CO₃²⁹⁺ as a square: a two-sided bound from Temple's inequality, with the next level bounded by Sturmians

An electron moves around these fixed nuclei, with positions (x, y, z) in bohr:
  1: charge 6 at (0.094, 0.094, 0)
  2: charge 8 at (−0.066, 0.094, 0)
  3: charge 8 at (−0.066, −0.066, 0)
  4: charge 8 at (0.094, −0.066, 0)
E is the ground-state energy. In atomic units, without the constant repulsion between the nuclei, H = −∇²/2 + V, where V is the sum over the nuclei of −(charge)/(distance from the nucleus). Write Δ for ∇².
A variational calculation with many Gaussians gives E ≈ −171.58 (computed). It guides the search, but the proof does not rely on it. The task is to bound E from both sides, without a basis set. Proved bounds are rounded outwards at each step, and the window comes from the printed bounds.

Let E₁ be the next level among states that are even in z, as the lowest one is. On these states (H − E)(H − E₁) ≥ 0, as no level lies between. For a trial state with mean ⟨H⟩ < E₁ and variance σ² = ⟨H²⟩ − ⟨H⟩², that gives
  ⟨H⟩ − σ²/(E₁ − ⟨H⟩) ≤ E ≤ ⟨H⟩ (Temple's inequality).
E₁ may be replaced by a proved lower bound that is still above ⟨H⟩, but not by a variational estimate, which is too high. So first bound E₁ from below.

Let T = (k² − ∇²)/2. By the Birman–Schwinger principle, H has as many levels below −k²/2 as −kT⁻¹V has eigenvalues above k. For one nucleus of charge Z, that operator's eigenvalues are Z/n, and its eigenfunctions are the Sturmians of shell n, which are hydrogen-like orbitals that all have the exponent k. Keep the shells n ≤ N on each nucleus, and raise its other eigenvalues to Z/(N + 1). In the inner product ⟨f|T|g⟩, that gives
  −kT⁻¹V ≤ C + F,
where the number C is the sum of Z/(N + 1) over the nuclei, and F is the sum of Z(1/n − 1/(N + 1)) times the projection on each shell that is kept. F has finite rank, so its eigenvalues are those of a small matrix of the Sturmians' overlaps. These are polynomials times exponentials, such as (1 + kR) exp(−kR) for two 1s Sturmians a distance R apart. If C plus F's second largest eigenvalue on these states is at most k, then E₁ ≥ −k²/2. Each step tries one more shell on each group of nuclei, up to N = 3, and keeps the best if it gains enough. Here are the smallest such k, rounded up, as shells are added, where N is listed for the groups of nuclei {1}, {2, 4} and {3}:
  N | size of the matrix | C | k | F's two largest eigenvalues | −k²/2, rounded down
  1, 1, 1 | 4 | 15.000 | 18.7 | 5.622, 3.696 | −175
  2, 1, 1 | 7 | 14.000 | 17.9 | 6.375, 3.893 | −161
  1, 2, 1 | 10 | 12.333 | 17.4 | 7.707, 4.989 | −152 (kept)
  1, 1, 2 | 7 | 13.667 | 17.9 | 6.805, 4.142 | −161
  2, 2, 1 | 13 | 11.333 | 16.6 | 8.705, 5.202 | −138
  1, 3, 1 | 22 | 11.000 | 16.9 | 9.080, 5.848 | −143
  1, 2, 2 | 13 | 11.000 | 16.4 | 9.162, 5.309 | −135 (kept)
  2, 2, 2 | 16 | 10.000 | 15.6 | 10.237, 5.580 | −122 (kept)
  1, 3, 2 | 25 | 9.667 | 16 | 10.562, 6.254 | −128
  1, 2, 3 | 19 | 10.333 | 16.2 | 9.874, 5.779 | −132
  3, 2, 2 | 22 | 9.500 | 15.5 | 10.746, 5.942 | −121
  2, 3, 2 | 28 | 8.667 | 15.3 | 11.638, 6.589 | −118 (kept)
  2, 2, 3 | 22 | 9.333 | 15.5 | 10.918, 6.076 | −121
One more step, not shown, raises the bound by less than 5% of its distance from the computed E, so it is not kept. At k = 15.3, the condition was verified in interval arithmetic, which proves E₁ ≥ −118.

Terms that are alike share a coefficient, and are written as sums:
  Σ is over all the nuclei
  Σ_A is over nucleus 1
  Σ_B is over nuclei 2 and 4
  Σ_C is over nucleus 3
  Σ_K is over the pairs (1, 2) and (1, 4), 0.16 apart
  Σ_L is over the pairs (2, 3) and (4, 3), 0.16 apart
  Σ_M is over the pair (1, 3), 0.23 apart
  Σ_N is over the pair (2, 4), 0.23 apart
  Σ_T is over the triples (1, 2, 3) and (1, 4, 3)
Inside a sum, a, b and d are the electron's distances from the first, second and third nucleus. So |∇a| = 1 and Δa = 2/a, and c = ∇a·∇b is the cosine of the angle between the directions to the two nuclei. Also r² = x² + y² + z².

Now take ψ = P, with P a combination of Slater-like functions, so that Hψ = VP − ΔP/2. The variance is the mean square of Hψ/ψ − ⟨H⟩, the deviation of the local energy. The tables of regions show where that is large, but do not steer the search. Each round scans a fixed list of functions, with exponents and constants sized from the variational calculation, skipping any that are nearly combinations of those in use. Of the candidates that do not raise ⟨H⟩ too far, it keeps the one that gives the least σ². The others shown are sampled afterwards, favouring a low σ² or ⟨H⟩ but leaving out near-ties with the one kept. These rounds are only computed, and the last state is then treated rigorously.

Using the computed E, draw an exponent at random near 0.9√(−2E), and round it. Start with equal orbitals on all the nuclei, P = Σ(exp(−16a)).
Then ⟨H⟩ ≈ −164 and σ² ≈ 6500. Temple's correction is about 6500/46 ≈ 140.

Round 1. The variance comes from these regions:
  region | probability | share of σ² | mean deviation there
  within 0.05 of nucleus 1 | 4% | 35% | 140
  within 0.05 of nucleus 2 or 4 | 9% | 33% | 80
  within 0.05 of nucleus 3 | 5% | 16% | 80
  in between | 79% | 16% | −21
  over 0.2 from every nucleus | 3% | under 0.5% | −3
Some of the candidates have these Laplacians:
  f = Σ_L(exp(−8a − 8b)), Δf = Σ_L((−16/a − 16/b + 128 + 128c) exp(−8a − 8b)).
  f = Σ_B(a² exp(−30a)), Δf = Σ_B((6 − 180a + 900a²) exp(−30a)).
  f = exp(−16√(0.01 + r²)), Δf = (256r²/(0.01 + r²) + 16r²/((0.01 + r²)√(0.01 + r²)) − 48/√(0.01 + r²)) exp(−16√(0.01 + r²)).
  f = Σ_K(a exp(−16b)), Δf = Σ_K((2/a − 32a/b + 256a − 32c) exp(−16b)).
  f = Σ_K(exp(−16a)/(0.1 + b)), Δf = Σ_K((−32/(a(0.1 + b)) + 256/(0.1 + b) − 2/(b(0.1 + b)²) + 32c/(0.1 + b)² + 2/(0.1 + b)³) exp(−16a)).
  f = Σ_L(ab exp(−20a − 20b)), Δf = Σ_L((2a/b + 2b/a − 40a(2 + c) − 40b(2 + c) + 2c + 800ab(1 + c)) exp(−20a − 20b)).
With the coefficients that minimize σ² for each of the 90 candidates, the results include:
  function | its coefficient | ⟨H⟩ | σ²
  Σ_L(exp(−8a − 8b)) | 11 | −167.33 | 541
  Σ_T(exp(−5.4a − 5.4b − 5.4d)) | 9.2 | −170.67 | 233
  Σ_B(a² exp(−30a)) | 330 | −166.75 | 2600
  exp(−16√(0.01 + r²)) | 7.0 | −170.86 | 497
  Σ_K(a exp(−16b)) | 1.9 | −163.42 | 6230
  Σ_K(exp(−16a)/(0.1 + b)) | −0.056 | −164.48 | 5960
  Σ_L(ab exp(−20a − 20b)) | 910 | −167.97 | 2620
Keep Σ_T(exp(−5.4a − 5.4b − 5.4d)). Rounded, P = Σ(exp(−16a)) + 9 Σ_T(exp(−5.4a − 5.4b − 5.4d)).
Then ⟨H⟩ ≈ −170.7 and σ² ≈ 230. Temple's correction is about 230/53 ≈ 4.3.

Round 2. The variance comes from these regions:
  region | probability | share of σ² | mean deviation there
  within 0.05 of nucleus 1 | 3% | 60% | 46
  within 0.05 of nucleus 2 or 4 | 7% | 14% | −19
  within 0.05 of nucleus 3 | 3% | 2% | −9
  in between | 84% | 23% | within ±0.5
  over 0.2 from every nucleus | 3% | 1% | 6
Some of the candidates have these Laplacians:
  f = Σ_M(exp(−12.8a − 3.2b)), Δf = Σ_M((−25.6/a − 6.4/b + 10.24(17 + 8c)) exp(−12.8a − 3.2b)).
  f = Σ_M(exp(−16a − 8b)), Δf = Σ_M((−32/a − 16/b + 320 + 256c) exp(−16a − 8b)).
  f = Σ_L(ab exp(−15a − 15b)), Δf = Σ_L((2a/b + 2b/a − 30a(2 + c) − 30b(2 + c) + 2c + 450ab(1 + c)) exp(−15a − 15b)).
  f = z² exp(−16√(0.01 + r²))/(0.01 + r²), Δf = (2/(0.01 + r²) − 112z²/((0.01 + r²)√(0.01 + r²)) − 14z²/(0.01 + r²)² + 256r²z²/(0.01 + r²)² + 80r²z²/((0.01 + r²)²√(0.01 + r²)) + 8r²z²/(0.01 + r²)³) exp(−16√(0.01 + r²)).
  f = r² exp(−16√(0.01 + r²)), Δf = (6 + 256r⁴/(0.01 + r²) + 16r⁴/((0.01 + r²)√(0.01 + r²)) − 112r²/√(0.01 + r²)) exp(−16√(0.01 + r²)).
With the coefficients that minimize σ² for each of the 89 candidates, the results include:
  function | its coefficient | ⟨H⟩ | σ²
  Σ_M(exp(−12.8a − 3.2b)) | −2.1 | −171.46 | 37.8
  Σ_M(exp(−16a − 8b)) | −4.8 | −171.28 | 34.2
  Σ_L(ab exp(−15a − 15b)) | no gain (meaning under about 1%)
  z² exp(−16√(0.01 + r²))/(0.01 + r²) | no gain
  r² exp(−16√(0.01 + r²)) | 29 | −170.65 | 227
Keep Σ_M(exp(−16a − 8b)). Rounded, P = Σ(exp(−16a)) + 8 Σ_T(exp(−5.4a − 5.4b − 5.4d)) − 5 Σ_M(exp(−16a − 8b)).
Then ⟨H⟩ ≈ −171.29 and σ² ≈ 35. Temple's correction is about 35/53 ≈ 0.66.

Round 3. The variance comes from these regions:
  region | probability | share of σ² | mean deviation there
  within 0.05 of nucleus 1 | 3% | 9% | 1
  within 0.05 of nucleus 2 or 4 | 7% | 9% | −6
  within 0.05 of nucleus 3 | 4% | 10% | −4
  in between | 83% | 63% | within ±0.5
  over 0.2 from every nucleus | 3% | 9% | 9
Some of the candidates have these Laplacians:
  f = Σ_K((a² − b²) exp(−30a)), Δf = Σ_K((−180a + 60b²/a + 900a² − 900b² + 120bc) exp(−30a)).
  f = Σ_B(a exp(−16a)), Δf = Σ_B((2/a − 64 + 256a) exp(−16a)).
  f = Σ_K(ab exp(−20a − 20b)), Δf = Σ_K((2a/b + 2b/a − 40a(2 + c) − 40b(2 + c) + 2c + 800ab(1 + c)) exp(−20a − 20b)).
  f = Σ_M(exp(−16a)/(0.3 + b)), Δf = Σ_M((−32/(a(0.3 + b)) + 256/(0.3 + b) − 2/(b(0.3 + b)²) + 32c/(0.3 + b)² + 2/(0.3 + b)³) exp(−16a)).
With the coefficients that minimize σ² for each of the 88 candidates, the results include:
  function | its coefficient | ⟨H⟩ | σ²
  Σ_L(exp(−8a − 8b)) | 1.1 | −171.48 | 21.7
  Σ_M(exp(−12.8a − 3.2b)) | −1.0 | −171.43 | 25.8
  Σ_K((a² − b²) exp(−30a)) | no gain
  Σ_B(a exp(−16a)) | −0.60 | −171.29 | 33.4
  Σ_K(ab exp(−20a − 20b)) | −68 | −171.30 | 33.4
  Σ_M(exp(−16a)/(0.3 + b)) | −0.16 | −171.35 | 30.7
Keep Σ_L(exp(−8a − 8b)). Rounded, P = Σ(exp(−16a)) + 7.6 Σ_T(exp(−5.4a − 5.4b − 5.4d)) − 4 Σ_M(exp(−16a − 8b)) + 1.1 Σ_L(exp(−8a − 8b)).
Then ⟨H⟩ ≈ −171.48 and σ² ≈ 22. Temple's correction is about 22/53 ≈ 0.42.

Round 4. The variance comes from these regions:
  region | probability | share of σ² | mean deviation there
  within 0.05 of nucleus 1 | 2% | 11% | 3
  within 0.05 of nucleus 2 or 4 | 7% | 16% | −7
  within 0.05 of nucleus 3 | 4% | 20% | 3
  in between | 84% | 41% | within ±0.05
  over 0.2 from every nucleus | 3% | 12% | 9
Some of the candidates have these Laplacians:
  f = Σ_A(a² exp(−40a)), Δf = Σ_A((6 − 240a + 1600a²) exp(−40a)).
  f = Σ_K((a + b) exp(−8a − 8b)), Δf = Σ_K((2/a + 2/b − 64 − 16a/b − 16b/a + 128a + 128b − 32c + 128ac + 128bc) exp(−8a − 8b)).
  f = Σ_K(exp(−16b)/(0.1 + a)), Δf = Σ_K((−32/(b(0.1 + a)) + 256/(0.1 + a) − 2/(a(0.1 + a)²) + 32c/(0.1 + a)² + 2/(0.1 + a)³) exp(−16b)).
  f = Σ_K((a² − b²) exp(−40a)), Δf = Σ_K((−240a + 80b²/a + 1600a² − 1600b² + 160bc) exp(−40a)).
  f = Σ_N(exp(−3.2a − 12.8b) + exp(−12.8a − 3.2b)), Δf = Σ_N((−6.4/a − 25.6/b + 10.24(17 + 8c)) exp(−3.2a − 12.8b) + (−25.6/a − 6.4/b + 10.24(17 + 8c)) exp(−12.8a − 3.2b)).
With the coefficients that minimize σ² for each of the 87 candidates, the results include:
  function | its coefficient | ⟨H⟩ | σ²
  Σ_A(a² exp(−40a)) | no gain
  Σ_K((a + b) exp(−8a − 8b)) | −1.6 | −171.540 | 16.3
  Σ_K(exp(−16b)/(0.1 + a)) | 0.067 | −171.524 | 14.0
  Σ_K((a² − b²) exp(−40a)) | 0.61 | −171.485 | 21.2
  Σ_N(exp(−3.2a − 12.8b) + exp(−12.8a − 3.2b)) | 0.57 | −171.511 | 15.0
Keep Σ_K(exp(−16b)/(0.1 + a)). Rounded, P = Σ(exp(−16a)) + 9 Σ_T(exp(−5.4a − 5.4b − 5.4d)) − 4.1 Σ_M(exp(−16a − 8b)) + 1.7 Σ_L(exp(−8a − 8b)) + 0.07 Σ_K(exp(−16b)/(0.1 + a)).
Then ⟨H⟩ ≈ −171.52 and σ² ≈ 14. Temple's correction is about 14/54 ≈ 0.26.

Round 5. The variance comes from these regions:
  region | probability | share of σ² | mean deviation there
  within 0.05 of nucleus 1 | 2% | 3% | within ±0.05
  within 0.05 of nucleus 2 or 4 | 7% | 10% | −2.6
  within 0.05 of nucleus 3 | 4% | 18% | −2
  in between | 84% | 54% | within ±0.05
  over 0.2 from every nucleus | 3% | 15% | 8
Some of the candidates have these Laplacians:
  f = z² exp(−16√(0.05 + r²))/(0.05 + r²), Δf = (2/(0.05 + r²) − 112z²/((0.05 + r²)√(0.05 + r²)) − 14z²/(0.05 + r²)² + 256r²z²/(0.05 + r²)² + 80r²z²/((0.05 + r²)²√(0.05 + r²)) + 8r²z²/(0.05 + r²)³) exp(−16√(0.05 + r²)).
  f = Σ_B(a² exp(−16a)), Δf = Σ_B((6 − 96a + 256a²) exp(−16a)).
  f = Σ_C(a² exp(−40a)), Δf = Σ_C((6 − 240a + 1600a²) exp(−40a)).
  f = Σ_L(exp(−15a − 15b)), Δf = Σ_L((−30/a − 30/b + 450 + 450c) exp(−15a − 15b)).
With the coefficients that minimize σ² for each of the 86 candidates, the results include:
  function | its coefficient | ⟨H⟩ | σ²
  Σ_K((a² − b²) exp(−30a)) | 0.86 | −171.526 | 13.7
  Σ_T(abd exp(−5.4a − 5.4b − 5.4d)) | −36 | −171.545 | 11.5
  z² exp(−16√(0.05 + r²))/(0.05 + r²) | −3.8 | −171.527 | 13.6
  Σ_B(a² exp(−16a)) | −8.7 | −171.542 | 11.5
  Σ_C(a² exp(−40a)) | 37 | −171.524 | 13.6
  Σ_L(exp(−15a − 15b)) | −0.96 | −171.530 | 10.4
Keep Σ_L(exp(−15a − 15b)). Rounded, P = Σ(exp(−16a)) + 8 Σ_T(exp(−5.4a − 5.4b − 5.4d)) − 4 Σ_M(exp(−16a − 8b)) + 2.2 Σ_L(exp(−8a − 8b)) + 0.07 Σ_K(exp(−16b)/(0.1 + a)) − Σ_L(exp(−15a − 15b)).
Then ⟨H⟩ ≈ −171.53 and σ² ≈ 11. Temple's correction is about 11/54 ≈ 0.20.
One more round still finds a gain, but only five rounds were planned, so stop here.

For the last state kept, integration with interval arithmetic on boxes, with separate bounds at the nuclei and far away, gives −171.548 ≤ ⟨H⟩ ≤ −171.509 and σ² ≤ 10.8. Temple's correction is at most 10.8/53.5 ≤ 0.202, which proves −171.750 ≤ E ≤ −171.509, a window of 0.24.